Weighted Anderson clusters for a spin-(1, ½, 1, 1) Heisenberg strip with four sites, three triangles and one square per cell

Each cell n ∈ ℤ has spins aₙ, bₙ, cₙ and dₙ of lengths 1, ½, 1 and 1 (ħ = 1), and

H = Σₙ [aₙ·bₙ + aₙ·cₙ + aₙ·dₙ + bₙ·cₙ + bₙ·dₙ + bₙ·aₙ₊₁ + cₙ·aₙ₊₁ + dₙ·bₙ₊₁].

Bound the ground-state energy per cell, e, by sharing each coupling among its copies in a finite cluster, equally and then optimally.

Gaps come from the printed, rounded bounds.

If the translates of K add up to H, then e is at least K's lowest level. All bounds are verified and rounded outwards. On the consecutive sites a₁, b₁, c₁, d₁, a₂, b₂ (written a₁…b₂), equal shares give

K = (1/2) (a₁·b₁ + a₂·b₂) + a₁·c₁ + a₁·d₁ + b₁·c₁ + b₁·d₁ + b₁·a₂ + c₁·a₂ + d₁·b₂.

The lowest sectors of K begin at −6.06103 for total spin 0 (9 multiplets), −5.577 for 1 (21), −4.097 for 2 (21) and −1.868 for 3 (13). So e ≥ −6.062.

The lowest multiplet has ⟨a₁·b₁⟩ = 0.21 and ⟨a₂·b₂⟩ = −0.52. To first order, moving part of a positive coupling to a copy with a higher mean raises the level. Optimizing and rounding gives

K = 0.75 a₁·b₁ + 0.25 a₂·b₂ + a₁·c₁ + a₁·d₁ + b₁·c₁ + b₁·d₁ + b₁·a₂ + c₁·a₂ + d₁·b₂.

The lowest sectors of K begin at −5.943 for total spin 0, −5.528 for 1, −4.100 for 2 and −1.920 for 3. So e ≥ −5.943.

Matrix-product states of bond dimension χ give e ≤ −4.210 (χ = 2), −4.789 (χ = 4), −4.935 (χ = 8), −4.973 (χ = 16), −4.984 (χ = 32) and −4.985 (χ = 48). For 8 of the 14 clusters tried, picked by their results, the table has the lower bound with equal shares, that level's total spin, and the bound with optimized shares. A gap is the distance to −4.985 as a fraction of |e| ≈ 4.985.

cluster | spins | states | equal shares | total spin | gap | optimized | gap | time
d₁…a₃ | 6 | 486 | −5.646 | ½ | 13% | −5.646 | 13% | 0.02 s
c₁…a₃ | 7 | 1458 | −5.370 | 5/2 | 7.7% | −5.369 | 7.7% | 0.04 s
a₁…d₂ | 8 | 2916 | −5.650 | 2 | 13% | −5.319 | 6.7% | 0.2 s
b₁…a₃ | 8 | 2916 | −5.812 | 1 | 17% | −5.278 | 5.9% | 0.2 s
c₁…b₃ | 8 | 2916 | −5.708 | 2 | 15% | −5.350 | 7.3% | 0.2 s
d₁…c₃ | 8 | 2916 | −5.769 | 1 | 16% | −5.565 | 12% | 0.1 s
b₁…b₃ | 9 | 5832 | −5.699 | 3/2 | 14% | −5.233 | 5.0% | 0.5 s
b₁…c₃ | 10 | 17496 | −5.663 | 3/2 | 14% | −5.211 | 4.5% | 2 s

So −5.211 ≤ e ≤ −4.985. The lower bound comes from the row b₁…c₃, by a separate certificate that is not printed. On b₁…a₃ optimizing gains 0.534. With the rest kept equal, reweighting bₙ·cₙ alone recovers 10% of the unrounded gain; bₙ·dₙ alone, 49%; bₙ·aₙ₊₁ alone, 1%; cₙ·aₙ₊₁ alone, 30% (separate gains need not add up).

On b₁…c₃, the rounded shares below, listed from left to right, prove e ≥ −5.212. This cluster's −5.211 in the table above uses the shares before rounding. At the optimum, some state of the lowest level gives all copies of a term one mean. The means are uncertified.

term | copies' means at equal shares | new shares | common mean at the optimum | trial state
aₙ·bₙ | −0.10, 0.19 | 0.86, 0.14 | 0.183 | 0.305
aₙ·cₙ | −1.05, −1.54 | 0.94, 0.06 | −1.349 | −1.300
aₙ·dₙ | −1.46 | 1 | −1.241 | −1.268
bₙ·cₙ | −0.04, 0.12, −0.36 | 0.33, 0.6, 0.07 | −0.243 | −0.382
bₙ·dₙ | −0.96, −0.05 | 0.06, 0.94 | −0.518 | −0.539
bₙ·aₙ₊₁ | −0.16, −0.32 | 0.56, 0.44 | −0.078 | 0.081
cₙ·aₙ₊₁ | −1.16, −1.32 | 0.69, 0.31 | −1.185 | −1.140
dₙ·bₙ₊₁ | −0.91, −0.84 | 0.61, 0.39 | −0.779 | −0.742

With coupling J on dₙ·bₙ₊₁, the cluster a₁…b₂ has these rounded best shares. The upper bounds use χ ≤ 16.

J | equal-share bound | shares of aₙ·bₙ | e ≥ | e ≤
0.25 | −5.727 | 1, 0 | −5.303 | −4.590
0.5 | −5.790 | 1, 0 | −5.513 | −4.669
1.5 | −6.451 | 0.75, 0.25 | −6.392 | −5.378
2 | −6.892 | 0.7, 0.3 | −6.862 | −5.824